Searching for the best lower bound from a fixed number of operators: 6 electrons in 5 orbitals of propiolactone with its C3–H7 bond stretched to 1.50 Å

Propiolactone (C₃H₄O₂, SMILES O=C1CCO1, with its heavy atoms numbered from the left), with its C3–H7 bond stretched from 1.09 to 1.50 Å. Bond lengths in Å: C2–C3 1.52. We keep 6 electrons in 5 localized RHF/6-31G* orbitals, and freeze the other 32. Filled in the mean field: 1 = σ(C2–C3), 2 = p(O1), 3 = σ(C3–H7). Empty: 4 = σ*(C3–H7), 5 = σ*(C2–C3).

Let a_p and b_p remove an up and a down electron from orbital p, and E_pq = a_p†a_q + b_p†b_q. Then H = Σ h_pq E_pq + ½ Σ (pq|rs) (E_pq E_rs − δ_qr E_ps) is defined by these rounded integrals, with h_pq = h_qp and (pq|rs) = (qp|rs) = (rs|pq). Any others are set to zero. That can drop small repulsion integrals. With that and the rounding, this H is only a model of the active space. Energies are in millihartree.
h11 = −2859, h22 = −2228, h33 = −2212, h44 = −1767, h55 = −1886, h12 = −55, h13 = −93, h14 = −30, h15 = −7, h23 = 13, h24 = 5, h25 = −44, h34 = −245, h35 = 74, h45 = 56
(11|11) = 720, (11|22) = 307, (11|33) = 368, (11|44) = 384, (11|55) = 637, (22|22) = 728, (22|33) = 189, (22|44) = 188, (22|55) = 327, (33|33) = 556, (33|44) = 546, (33|55) = 370, (44|44) = 578, (44|55) = 389, (55|55) = 617
(12|12) = 6, (13|13) = 17, (14|14) = 17, (15|15) = 151, (25|25) = 22, (34|34) = 160, (35|35) = 17, (45|45) = 20
(11|12) = −11, (11|13) = 6, (11|14) = −4, (11|15) = 21, (11|23) = −3, (11|25) = 43, (11|34) = 107, (11|35) = −29, (11|45) = −10, (22|12) = 21, (22|13) = 2, (22|14) = −2, (22|15) = 57, (22|23) = −4, (22|24) = 3, (22|25) = −70, (22|34) = 22, (22|35) = −12, (22|45) = −7, (33|12) = −13, (33|13) = 21, (33|14) = 23, (33|15) = −70, (33|23) = −2, (33|24) = −4, (33|25) = 25, (33|34) = 2, (33|35) = −4, (33|45) = −6, (44|12) = −16, (44|13) = 16, (44|14) = 18, (44|15) = −84, (44|24) = −4, (44|25) = 27, (44|34) = −3, (44|35) = −2, (55|12) = −8, (55|13) = 3, (55|14) = −4, (55|15) = 15, (55|23) = −3, (55|25) = 38, (55|34) = 111, (55|35) = −21, (55|45) = −3
(12|15) = 19, (12|25) = −2, (12|34) = −8, (13|14) = 15, (13|15) = −12, (13|23) = −2, (13|24) = −2, (13|34) = 8, (13|35) = −11, (13|45) = −13, (14|15) = −8, (14|23) = −2, (14|24) = −3, (14|35) = −11, (14|45) = −16, (15|25) = −6, (15|34) = −40, (15|35) = −6, (15|45) = −6, (23|34) = −2, (23|35) = 2, (23|45) = 2, (24|35) = 2, (24|45) = 3, (25|34) = 12, (34|35) = −4, (34|45) = 4, (35|45) = 16

E₀ is the lowest energy of this finite-basis H for 6 electrons with total spin 0. ⟨H⟩ is linear in the moments γ_pq = ⟨E_pq⟩ and Γ(pq|rs) = ⟨E_pq E_rs⟩ − δ_qr γ_ps, the spin-free one- and two-electron reduced density matrices (RDMs). As H is real, we can take the state to be real, with γ_pq = γ_qp and Γ(pq|rs) = Γ(rs|pq) = Γ(qp|sr). Minimizing ⟨H⟩ over all values of the moments that meet a chosen set of necessary conditions is a semidefinite program, and gives a lower bound (the variational 2-RDM method, or bootstrap).

Our operators are the excitations E_pq, the triplet excitations M_pq = √6 b_p†a_q, the singlet pairs S_pq = b_q a_p + b_p a_q, the triplet pairs T_pq = √6 a_q a_p, the hole pairs S† and T†, and c_p = √2 a_p and c†. The square roots only clear fractions. Averaging a state over all directions of its spin leaves γ and Γ unchanged, so we always do so, for trial states too. Then γ and Γ determine the averages of our operators' products. Normal ordering gives
⟨E_pq†E_rs⟩ = δ_pr γ_qs + Γ(qp|rs)
⟨M_pq†M_rs⟩ = 3δ_pr γ_qs − Γ(qp|rs) − 2Γ(qs|rp)
⟨S_pq†S_rs⟩ = Γ(pr|qs) + Γ(ps|qr)
For holes, add 2δ_pq w_rs + 2δ_rs w_pq − δ_ps w_rq − δ_rq w_ps to each Γ(pq|rs), where w = δ − γ.

The N-representability conditions that we impose are:
- Sum rules, two for the number of electrons and one for the total spin: Σ γ_pp = 6, Σ_r Γ(pq|rr) = 5γ_pq and Σ_r Γ(pr|rq) = −γ_pq.
- Box bounds: 0 ≤ γ_pp ≤ 2, 0 ≤ Γ(pp|qq) ≤ 4, and any other γ is within ±1 and Γ within ±2.
- ⟨A†A⟩ ≥ 0 for each single operator A above.
- The square O†O has ⟨O†O⟩ ≥ 0 for every real combination O of the operators in a chosen basis, so that their moment matrix ⟨A†B⟩ is positive semidefinite. It has a block for each type of operator, and the constant 1 counts as type E. Complete blocks give the P (S, T), Q (S†, T†) and G (E, M) conditions.

This H is small enough to diagonalize, so we do that first. To make a trial state, we take the main kets of the exact lowest state, and optimize and round their amplitudes. This trial state, which we don't normalize, gives an upper bound. In its kets, pq creates the singlet pair a_p†b_q† + a_q†b_p†, and pp creates a_p†b_p†.
ψ = 200|11 22 33⟩ − 32|11 22 44⟩ − 16|22 33 55⟩ + 3|22 44 55⟩ − 2|11 33 55⟩ − 2|13 22 45⟩ + 2|15 22 34⟩ − |11 25 34⟩ − |12 33 55⟩ − |13 22 55⟩
Its energy is U ≈ −9224.363, and its correlation energy, counted from its first ket, is 40. The orbitals hold 1.99, 2.00, 1.95, 0.05 and 0.01 electrons. By the gap we mean U minus the lower bound, and by a gain or loss a rise or fall of the lower bound. We also solve with complete blocks beforehand, and use that bound and E₀ to judge our progress and decide when to stop.

We start with the operators that come nearest to annihilating ψ, those whose ⟨A†A⟩ in ψ is under 0.3 times its average over all states with this number and spin:
Block E: all but the constant, E11, E22, E33, E41, E42, E43, E51, E52 and E53
Block M: all but M41, M42, M43, M51, M52 and M53
Block S: all but S11, S12, S13, S22, S23 and S33
Block S†: all but S44†, S45† and S55†
Block T: all but T12, T13 and T23
Block T†: all but T45†
Block c: c4, c5
Block c†: c1†, c2†, c3†
The bound is then −10294.

We may add 13 operators, and want the smallest gap. We first choose them greedily. At each step we look for single operators or small groups that would rule out the current minimizer, and shortlist them, mainly by cheap estimates that use ψ. We try each candidate by solving again, and keep the one that raises the bound most per operator. Those that we show or work through are picked afterwards: the winner, and a sample that favours large gains and violations. Choices are made before rounding, and ties or very near ties are broken arbitrarily. Gains, losses and computed bounds follow from the rounded gaps, so a very small gain or loss shows as zero. Moments, matrix entries, weights and other diagnostics are each rounded from unrounded values, so they can disagree in the last digits, or show as zero when small. Numbers are computed in floating point unless they are called proved. Proved bounds are rounded outwards, and the windows between them come from the printed numbers, as do percentages. By the minimizer we mean the optimal moments, taken near their analytic centre if they aren't unique.

The dual solution is a certificate: it writes ⟨H⟩ as the bound plus nonnegative terms, such as weighted squares. A term's slack is its value in ψ, so the slacks add up to the gap and show where the bound, or ψ, falls short. In a tight certificate, an operator's square can therefore have a large weight only if the operator nearly annihilates ψ. A certificate's split into squares isn't unique, so squares that we quote in different places can come from different splits.

Step 1. The gap is 1070. We try 34 candidates, and show 9.
Slack in each block or other part of the certificate, leaving out any that rounds to zero: box bounds 1034, single operators 13, E 5, M 7, S 3, S† 5, T 1, T† 2.
(a) The minimizer has Γ(15|35) = 2 (0.01 in ψ; coefficient −12 in ⟨H⟩, counting every term with this moment) and Γ(15|34) = 2 (0.06 in ψ; coefficient −80 in ⟨H⟩). For A = M14, B = M15 and C = M53,
⟨A†A⟩ = 3γ44 − 2Γ(11|44) − Γ(14|41) = 0
⟨A†B⟩ = 3γ45 − 2Γ(11|45) − Γ(14|51) = 0, ⟨B†B⟩ = 3γ55 − 2Γ(11|55) − Γ(15|51) = 0
⟨A†C⟩ = −Γ(14|35) − 2Γ(15|34) = −6, ⟨B†C⟩ = −3Γ(15|35) = −6, ⟨C†C⟩ = 3γ33 − 2Γ(33|55) − Γ(35|53) = 6
So O = A + B + C has ⟨O†O⟩ = −18, against 5.6 in ψ.
Adding M53 would constrain Γ(15|34), Γ(25|34), Γ(14|35), Γ(35|35) and 3 more, whose box-bound terms have slack 155 + 48 + 44 + 34 + 48 = 329. It gains 277.
(b) The minimizer has Γ(14|15) = 2 (0.00 in ψ; coefficient −16 in ⟨H⟩), γ11 = 2, γ44 = 0, Γ(11|44) = 0, Γ(11|55) = 0, Γ(14|41) = 0 and Γ(15|51) = 0. For O = M14 + 0.6 M51,
⟨O†O⟩ = [3γ44 − 2Γ(11|44) − Γ(14|41)] + 0.36[3γ11 − 2Γ(11|55) − Γ(15|51)] − 3.6Γ(14|15) = 0.00 + 2.16 − 7.20 = −5.04, against 2.1 in ψ.
Adding M51 would constrain Γ(15|15), Γ(15|34), Γ(14|35), Γ(14|15) and 2 more, whose box-bound terms have slack 278 + 155 + 44 + 32 + 48 = 557. It gains 436.
(c) The minimizer has Γ(15|15) = −2 (−0.16 in ψ; coefficient 151 in ⟨H⟩), γ45 = 0, γ55 = 0 and Γ(14|51) = 0. For O = E14 − E15 − E51,
⟨O†O⟩ = [γ44 + Γ(14|41)] + [γ55 + Γ(15|51)] + [γ11 + Γ(15|51)] − 2[γ45 + Γ(14|51)] − 2Γ(14|15) + 2Γ(15|15) = 0.00 + 0.00 + 2.00 + 0.00 − 4.00 − 4.00 = −6.00, against 1.7 in ψ.
Adding E51 would constrain Γ(15|15), Γ(15|34), Γ(14|15), Γ(15|25) and Γ(15|35), whose box-bound terms have slack 278 + 155 + 32 + 24 + 24 = 513. It gains 516.
Gains from other candidates: E33 → 8; E43 → 503; E53 → 129; M43 → 391; S11 → 355; S55† → 418.
We keep E51, which moves an electron from σ(C2–C3) to σ*(C2–C3).

In tables, O combines the new operators, and perhaps some already in the basis, so that its square has a negative average at the minimizer.

Step 2. The gap is 554. We try 31 candidates, and show 8.
Slack by part: box bounds 513, E 24, M 11, S 2, S† 3, T† 1.
Terms with most slack, taking at most one from each block: 160(2 + Γ(34|34)) has 270.
The off-diagonal moments that lower the minimizer's energy most, relative to ψ, are Γ(34|34) = −2 (−0.31 in ψ; coefficient 160 in ⟨H⟩), Γ(25|34) = −2 (−0.02 in ψ; coefficient 24 in ⟨H⟩), Γ(14|35) = 2 (0.00 in ψ; coefficient −22 in ⟨H⟩) and Γ(25|25) = −2 (−0.02 in ψ; coefficient 22 in ⟨H⟩).
The minimizer has Γ(14|24) = 2 (0.00 in ψ; coefficient −6 in ⟨H⟩), Γ(11|22) = 3.96, Γ(12|21) = −1.98 and Γ(44|44) = 0.00. For O = S44 − 0.8 S12,
⟨O†O⟩ = 2Γ(44|44) + 0.64[Γ(11|22) + Γ(12|21)] − 3.2Γ(14|24) = 0.00 + 1.27 − 6.40 = −5.13, against 1.4 in ψ.
Adding S12 would constrain Γ(14|24) and Γ(11|24), whose box-bound terms have slack 12 + 4 = 16. It gains 16. The new minimizer satisfies this square mainly by moving Γ(14|24) from 2 to 0.03.
Other candidates:
add | O | ⟨O†O⟩ | in ψ | gain
E42 | E14 − 0.6 E42 | −1.7 | 0.70 | 23
E43 | E25 − E35 + E43 | −6.0 | 1.9 | 349
E53 | E14 − E35 − E53 | −6.0 | 1.9 | 100
M43 | M25 − M35 − M43 | −18 | 5.8 | 345
M53 | M24 + M35 − M53 | −18 | 5.8 | 134
S33 | S33 + S44 + S55 | −12 | 2.8 | 323
S44† | S11† − S12† + S44† | −12 | 3.9 | 323
We keep E43, which moves an electron from σ(C3–H7) to σ*(C3–H7). To see why E34 and E43 go together, note that E34|11 22 44⟩ = E43|11 22 33⟩. These kets have amplitudes −32 and 200 in ψ, so they cancel in E34 + 0.16 E43. Its square averages to 0.0020 in ψ, against 0.052 for E34 alone. The new certificate has E43 in the square of E34 − 0.3 E15 + 0.27 E43 + 0.15 E25 + …, with weight 294, and its cross terms with E43 supply all of the coefficient 160 of Γ(34|34) in ⟨H⟩.

Step 3. The gap is 205.2. We try 30 candidates, and show 11.
Slack by part: box bounds 176, E 13, M 4, S 5, S† 6, T† 1.
Terms with most slack: 22(2 − Γ(14|35)) has 44; 22(2 + Γ(25|25)) has 44; 17(2 + Γ(14|14)) has 34.
(a) The minimizer has Γ(14|24) = 2 (0.00 in ψ; coefficient −6 in ⟨H⟩). For A = M24 and B = M41,
⟨A†A⟩ = 3γ44 − 2Γ(22|44) − Γ(24|42) = 0.00
⟨A†B⟩ = −3Γ(14|24) = −6, ⟨B†B⟩ = 3γ11 − 2Γ(11|44) − Γ(14|41) = 5.71
So O = A + 0.6B has ⟨O†O⟩ = −5.1, against 2.1 in ψ.
Adding M41 would constrain Γ(14|35), Γ(14|14) and Γ(14|24), whose box-bound terms have slack 44 + 34 + 12 = 90. It gains 79.0.
(b) The minimizer has Γ(25|25) = −2 (−0.02 in ψ; coefficient 22 in ⟨H⟩). For A = M25 and B = M52,
⟨A†A⟩ = 3γ55 − 2Γ(22|55) − Γ(25|52) = 0.00
⟨A†B⟩ = −3Γ(25|25) = 6, ⟨B†B⟩ = 3γ22 − 2Γ(22|55) − Γ(25|52) = 5.90
So O = A − 0.6B has ⟨O†O⟩ = −5.1, against 2.1 in ψ.
Adding M52 would constrain Γ(25|25) and Γ(24|35), whose box-bound terms have slack 44 + 8 = 52. It gains 50.7.
(c) The minimizer has Γ(25|25) = −2 (−0.02 in ψ; coefficient 22 in ⟨H⟩), γ22 = 2.00, γ55 = 0.03, Γ(22|22) = 2.00 and Γ(55|55) = 0.00. For O = S22† + 0.6 S55†,
⟨O†O⟩ = [4 − 4γ22 + 2Γ(22|22)] + 0.36[4 − 4γ55 + 2Γ(55|55)] + 2.4Γ(25|25) = 0.00 + 1.40 − 4.80 = −3.40, against 1.4 in ψ.
Adding S55† would constrain Γ(25|25) and Γ(35|35), whose box-bound terms have slack 44 + 34 = 78. It gains 85.7.
Gains from other candidates: E41 → 84.4; E41 and E53 → 125.9; E53 → 80.5; M51 → 43.8; M53 → 74.8; S13 → 40.5; S22 and S33 → 88.7; T13 and T23 → 36.2.
We keep S55†, which puts a singlet pair into σ*(C2–C3). Note that S11†|22 33 55⟩ = S55†|11 22 33⟩. These kets have amplitudes −16 and 200 in ψ, so they cancel in S11† + 0.08 S55†. Its square averages to 0.00002 in ψ, against 0.026 for S11† alone. The new certificate has S55† in the square of S11† + 0.34 S25† + 0.31 S22† + 0.13 S55† + …, with weight 143, and its cross terms with S55† supply all of the coefficient 22 of Γ(25|25) in ⟨H⟩.

Step 4. The gap is 119.5. We try 27 candidates, and show 7.
Slack by part: box bounds 98, E 8, M 3, S 3, S† 7, T† 1.
(a) The minimizer has Γ(14|14) = −2 (0.00 in ψ; coefficient 17 in ⟨H⟩), Γ(14|24) = 2 (0.00 in ψ; coefficient −6 in ⟨H⟩), γ11 = 1.98, γ44 = 0.07, Γ(14|41) = −0.07, Γ(14|42) = 0.00 and Γ(24|42) = −0.07. For O = E14 − E24 + E41,
⟨O†O⟩ = [γ44 + Γ(14|41)] + [γ44 + Γ(24|42)] + [γ11 + Γ(14|41)] − 2Γ(14|42) + 2Γ(14|14) − 2Γ(14|24) = 0.00 + 0.00 + 1.91 + 0.00 − 4.00 − 4.00 = −6.09, against 1.9 in ψ.
Adding E41 would constrain Γ(14|35), Γ(14|14) and Γ(14|24), whose box-bound terms have slack 44 + 34 + 12 = 90. It gains 85.7.
(b) The minimizer has Γ(14|35) = 2 (0.00 in ψ; coefficient −22 in ⟨H⟩). For A = S13† and B = S45†,
⟨A†A⟩ = 2 − γ11 − γ33 + Γ(11|33) + Γ(13|31) = 0.01
⟨A†B⟩ = Γ(14|35) + Γ(15|34) = 2.07, ⟨B†B⟩ = 2 − γ44 − γ55 + Γ(44|55) + Γ(45|54) = 1.93
So O = A − 0.6B has ⟨O†O⟩ = −1.8, against 0.63 in ψ.
Adding S45† would constrain Γ(14|35) and Γ(24|35), whose box-bound terms have slack 44 + 8 = 52. It gains 51.2.
Gains from other candidates: M41 → 81.6; M51 → 39.8; S13 → 40.0; S44† → 60.0; T13 and T23 → 38.3.
We keep E41, which moves an electron from σ(C2–C3) to σ*(C3–H7).

Steps 5 to 10, showing only what we keep:
step | gap | add | O | ⟨O†O⟩ | in ψ | gain
5 | 33.8 | M43 | M25 − 0.5 M43 | −2.7 | 1.5 | 20.9
6 | 12.93 | S44† | S33† + 0.2 S44† + 0.1 S55† | −0.073 | 0.046 | 3.58
7 | 9.35 | S33 | S44 + 0.16 S33 | −0.028 | <0.0001 | 3.03
8 | 6.32 | M51 | M15 − 0.8 M34 + 0.2 M43 − 0.1 M51 | −0.10 | 0.024 | 2.33
9 | 3.99 | S11 | S55 + 0.1 S11 | −0.0081 | 0.0023 | 0.65
10 | 3.34 | E52 | E34 + 0.8 E25 + 0.2 E43 − 0.05 E51 + 0.05 E52 | −0.0034 | 0.0051 | 0.49

With 10 operators added, the bound is −9227.208 and the gap is 2.845. We stop here, because the gap is already small enough. From now on we allow only 10 operators, instead of 13.

Later choices can make earlier ones redundant, so we next try swaps. We take out each of the added operators in turn, try up to 20 likely others in its place, and list the best of them. For up to seven rounds we make the best swap, unless it gains very little. After the first round, a table may show only the best swap and a random sample of the others.

Swap 1. The gap is 2.845.
Slack by part: E 1.34, M 0.26, S 0.30, S† 0.32, T† 0.63.
Terms with most slack: the square of E45 + 0.97 E13 − 0.71 E23 − 0.63 E54 + … with weight 27 has 0.9; the square of T15† − 0.9 T34† − 0.28 T14† + 0.15 T35† + … with weight 118 has 0.5.
take out | gap without it | put in | gap then
E41 | 2.926 | S45† | 2.713
E43 | 22.88 | M53 | 18.71
E51 | 11.20 | S45† | 10.20
E52 | 3.34 | S45† | 3.11
M43 | 13.03 | S45† | 3.70
M51 | 4.19 | S45† | 3.40
S11 | 3.59 | M41 | 3.37
S33 | 4.22 | M53 | 3.81
S44† | 4.26 | M41 | 3.86
S55† | 5.01 | M53 | 4.54
Without E41, the minimizer has Γ(14|35) = 0.05 (0.00 in ψ; coefficient −22 in ⟨H⟩). For A = S13†, B = S11† and C = S45†,
⟨A†A⟩ = 2 − γ11 − γ33 + Γ(11|33) + Γ(13|31) = 0.0055
⟨A†B⟩ = −2γ13 + 2Γ(11|13) = −0.003, ⟨B†B⟩ = 4 − 4γ11 + 2Γ(11|11) = 0.03
⟨A†C⟩ = Γ(14|35) + Γ(15|34) = 0.122, ⟨B†C⟩ = 2Γ(14|15) = 0.04, ⟨C†C⟩ = 2 − γ44 − γ55 + Γ(44|55) + Γ(45|54) = 1.93
So O = A + 0.2B − 0.07C has ⟨O†O⟩ = −0.0032, against 0.0039 in ψ.
We swap E41 for S45†.

Swap 2. The gap is 2.713.
take out | gap without it | put in | gap then
E43 | 19.96 | M53 | 18.66
E51 | 10.22 | S12 | 10.13
E52 | 3.13 | S12 | 3.04
M43 | 3.71 | S12 | 3.66
M51 | 3.41 | S13 | 3.31
S11 | 3.50 | M41 | 3.34
S33 | 4.02 | M53 | 3.76
S44† | 16.11 | M41 | 3.86
S45† | 2.926 | S13 | 2.801
S55† | 4.88 | M53 | 4.46
These swaps would gain very little, if anything, so we stop.

A greedy search favours the blocks that it has already opened. So for each block that lacks more than 5 operators at the start, we also try filling it first, and using the others only once it stops gaining. In both stages we undo any last steps that gain little per operator. These are the operators picked, with the gap after each:
Block E first: E51 → 554; E43 → 205.2; E41 → 120.8; E52 → 77.4; E53 → 36.0; E11 and E33 → 32.4; S44† → 15.88; S55† → 5.17; S45† → 3.96.
Block M first: M51 → 634; M43 → 316; M53 → 131.1; M41 → 78.2; M52 → 34.4; M42 → 33.4; E43 → 18.86; E51 → 13.57; S55† → 7.77; S11 → 5.31.
Block S first: S11 → 715; S33 → 380; S13 → 270.5; S22 → 221.7; S12 → 185.7; S23 → 169.7; E43 → 19.84; E51 → 9.63; S55† → 5.89; S44† → 4.27.
We also try a beam search, with a tighter shortlist. It extends each basis by only its most promising candidates, and keeps the best four such bases of each size, counting those with equal gaps as one. It picks these, with the gap after each: E43 → 567; S55† → 160.7; S45† → 74.4; S44† → 15.44; E51 → 6.99; S33 → 4.88; S11 → 4.34; E52 → 3.91; M43 and M51 → 2.713.

We can also work downwards, by completing blocks and then repeatedly dropping the new operators that the certificate needs least, until few enough are left:
blocks completed | new operators | gap with them all | left after pruning | gap
all | 34 | 1.630 | E11, E33, E43, E51, E52, M43, M51, S33, S44†, S55† | 2.330

The best choice that we kept is E11, E33, E43, E51, E52, M43, M51, S33, S44† and S55†, with a gap of 2.330 against the greedy 2.845. It has 8 operators in common with the greedy choice.

Completing every block, which gives all of P, Q and G, would leave a gap of 1.630. Adding the T1 and T2 conditions as well, ⟨O†O + OO†⟩ ≥ 0 for every cubic O, would leave 0.586.

The sum-of-squares certificate for the conditions that we chose, rounded to rational numbers and verified in exact arithmetic, proves E₀ ≥ −9226.694. These are some of its main squares:
weight | operator | slack
429 | E15 − 0.13 E14 − 0.12 E34 − 0.11 E25 + … | 0.13
263 | E34 + 0.21 E55 − 0.21 E44 + 0.2 E11 + … | 0.10
85 | M15 − 0.24 M23 + 0.2 M44 − 0.17 M34 + … | 0.09
76 | S11† + 0.24 S33† − 0.24 S24† + 0.09 S55† + … | 0.18
57 | E44 − E11 + E33 − 0.99 E55 + … | 1.06
47 | S44 + 0.3 S55 + 0.29 S34 + 0.17 S33 + … | 0.14
Since E15 puts an electron into the nearly full σ(C2–C3), it nearly annihilates ψ, and its square averages to only 0.015 there.
The sum E11 + E55 counts the electrons in σ(C2–C3) and σ*(C2–C3) together, and that number fluctuates much less than its parts: its variance is 0.00058 in ψ, against 0.027 for E55 alone.
Since M15 puts an electron into the nearly full σ(C2–C3), it nearly annihilates ψ, and its square averages to only 0.039 there.

With the trial state, we have proved −9226.694 ≤ E₀ ≤ −9224.363, a window of 2.331, or 5.8% of ψ's correlation energy. Our earlier diagonalization gave E₀ ≈ −9224.949, so the lower bound is off by 1.745 and the upper by 0.586.